Bounds on the spin states of a tetrahedron of two-orbital ions with 10 electrons

The cluster has eight orbitals and 10 electrons, with model parameters in eV:
- ions A, B, C and D: orbitals a and b at ε = 0, with a raised by 0.3; U = 5, J = 0.8
Each atom has Σ εᵢnᵢ + U Σ nᵢ↑nᵢ↓, plus Kanamori's (U − 5J/2)nᵢnⱼ − 2J Sᵢ·Sⱼ + J(c†ᵢ↑c†ᵢ↓cⱼ↓cⱼ↑ + h.c.) for each pair of its orbitals. The hopping −t Σσ (c†ᵢσ cⱼσ + h.c.) has t = 1 for A(a)–B(a), B(a)–C(a), C(a)–D(a), A(a)–D(a), A(a)–C(a) and B(a)–D(a); t = 0.25 for A(b)–B(b), B(b)–C(b), C(b)–D(b), A(b)–D(b), A(b)–C(b) and B(b)–D(b).

E(S) is this finite model's lowest energy with total spin S, measured from 28.4 eV, the rounded minimum without hopping. Which spin is lowest, and how much of the Hilbert space does a proof need?

Bounds are rounded outwards (lower ones down, upper ones up, after a tiny safety margin that can shift even round values). Unless stated otherwise, differences and percentages come from the printed numbers, and those marked ≤ are rounded up.

Write n(s) for an atom with n electrons and spin s. The atomic multiplets used below are
- A, B, C and D: 1(1/2) at 0 and 0.3; 2(1) at 2.9; 2(0) at 4.446, 4.5 and 6.154; 3(1/2) at 11.3 and 11.6; 4(0) at 22.6

Sort the states of spin S into classes by the multiplet on each atom, merging classes that differ by a symmetry of the bond pattern. If a state's parts have lengths xₖ, then ⟨H⟩ ≥ Σ fₖxₖ² − 2Σ τₖₗxₖxₗ, where fₖ is class k's atomic energy and τₖₗ, for l < k, is the norm of the hopping between two classes. So this comparison matrix's lowest eigenvalue bounds E(S) from below. H also conserves the parity of the electron count in each of {A(a), B(a), C(a), D(a)} and {A(b), B(b), C(b), D(b)}, so each parity sector can have its own matrix, and E(S) is at least the least of their bounds. Numerically a lowest state lies in (even, even) for S = 0 and (odd, odd) for S = 3. There the matrix has 42 classes for S = 0 and two classes for S = 3, of which the table lists the main ones. Hopping within a class lowers f by the amount shown.

class | A B C D | f | τ to earlier rows, S = 0 | τ to earlier rows, S = 3 | x² at the bound, S = 3 | true weight
1 | 3(1/2) 3(1/2) 2(1) 2(1) | 0 | 0.500 within | no such state | – | –
2 | 3(1/2) 3(1/2) 2(1) 2(1) | 0.3 | no such state | 2.50 within | 0.881 | 0.881
3 | 3(1/2) 3(1/2) 2(1) 2(1) | 0.6 | 2.00 within | no such state | – | –
4 | 3(1/2) 3(1/2) 2(1) 2(0) | 1.6 | 0.500 to 1, 0.354 within | no such state | – | –
5 | 3(1/2) 3(1/2) 2(1) 2(0) | 1.846 | 1.64 to 1, 0.285 to 3, 0.822 to 4, 1.21 within | no such state | – | –
6 | 4(0) 2(1) 2(1) 2(1) | 2.9 | no such state | 2.17 to 2 | 0.119 | 0.119
7 | 3(1/2) 3(1/2) 2(0) 2(0) | 3.446 | 1.42 to 4, 1.08 to 5, 1.38 within | no such state | – | –
8 | 3(1/2) 3(1/2) 2(1) 2(0) | 3.554 | 1.14 to 1, 0.411 to 3, 0.570 to 4, 0.536 to 5, 0.887 within | no such state | – | –
9 | 3(1/2) 3(1/2) 2(0) 2(0) | 3.692 | 2.01 to 5, 1.16 to 7, 0.324 within | no such state | – | –
10 | 4(0) 2(1) 2(1) 2(0) | 4.446 | 1.64 to 1, 0.285 to 3, 1.77 to 5 | no such state | – | –
11 | 3(1/2) 3(1/2) 2(0) 2(0) | 5.154 | 0.987 to 4, 0.536 to 7, 1.08 to 8, 1.12 within | no such state | – | –
12 | 3(1/2) 3(1/2) 3(1/2) 1(1/2) | 5.8 | 1.73 to 1, 1.41 to 4, 1.18 to 5, 1.26 to 7, 0.816 to 8, 0.872 to 11 | no such state | – | –
13 | 3(1/2) 3(1/2) 3(1/2) 1(1/2) | 6.4 | 0.433 to 3, 0.816 to 5, 0.872 to 7, 1.18 to 8, 0.936 to 9, 1.26 to 11 | no such state | – | –
14 | 4(0) 3(1/2) 2(1) 1(1/2) | 8.4 | 2.00 to 1, 1.00 to 4, 0.205 to 5, 0.142 to 8, 1.33 to 10, 1.53 to 12, 1.57 within | no such state | – | –

With their entries unrounded, the whole matrices' lowest eigenvalues are at least −6.3848 and −2.9952. Next, keep all states below a cut in f. Alone they give an upper bound. Keeping their coupling to the rest, whose own block is replaced by floors from its comparison matrix, gives a lower bound. For S = 3 the cuts keep 24, 28, 28, 28 and 28 of 28 states. The last row is a verified diagonalization, and the others took 21 s in all.

method | E(0) | E(1) | E(2) | E(3)
classes by charge alone | ≥ −6.021 | ≥ −5.885 | ≥ −5.071 | ≥ −2.996
classes by multiplet | ≥ −6.385 | ≥ −6.950 | ≥ −5.698 | ≥ −2.996
classes by multiplet and parity | ≥ −6.385 | ≥ −6.950 | ≥ −5.698 | ≥ −2.996
cut at 1 eV | [−6.385, −1.399] | [−6.950, −1.423] | [−4.662, −1.854] | [−2.996, −2.199]
cut at 3 eV | [−5.829, −1.717] | [−5.290, −2.133] | [−3.208, −2.488] | [−2.996, −2.995]
cut at 6 eV | [−2.874, −2.310] | [−2.889, −2.266] | [−2.742, −2.550] | [−2.996, −2.995]
cut at 10 eV | [−2.546, −2.526] | [−2.478, −2.456] | [−2.678, −2.677] | [−2.996, −2.995]
cut at 16 eV | [−2.538, −2.534] | [−2.474, −2.471] | [−2.678, −2.677] | [−2.996, −2.995]
all states | [−2.5374, −2.5373] | [−2.4733, −2.4732] | [−2.6780, −2.6779] | [−2.9952, −2.9951]

For S = 3 the multiplet bound in the sector shown is tight to 10⁻⁶ eV before rounding. Finer classes needn't help: for S = 0, 1 and 2, splitting the charge classes by multiplet lowers the bound. The ground state is a septet, and the quintet is 317.1 to 317.3 meV higher. Given its upper bound, the rows down to the cut at 6 eV already exclude the other spins shown. Comparing the bounds by multiplet and parity with each other would wrongly favour S = 1.

With every hopping scaled, the bound by multiplet and parity and a numerical eigenvector give these brackets.

factor | E(0) | E(1) | E(2) | E(3) | width/|E(3)|
0.25 | [−0.467, −0.282] | [−0.575, −0.271] | [−0.610, −0.299] | [−0.41342, −0.41341] | ≤0.01%
0.5 | [−1.953, −0.856] | [−2.273, −0.818] | [−2.086, −1.013] | [−1.23351, −1.23350] | ≤0.01%
1.5 | [−11.480, −4.526] | [−12.286, −4.544] | [−9.611, −4.748] | [−4.81676, −4.81675] | ≤0.01%
2 | [−16.792, −7.106] | [−17.799, −7.037] | [−13.633, −6.900] | [−6.66108, −6.66107] | ≤0.01%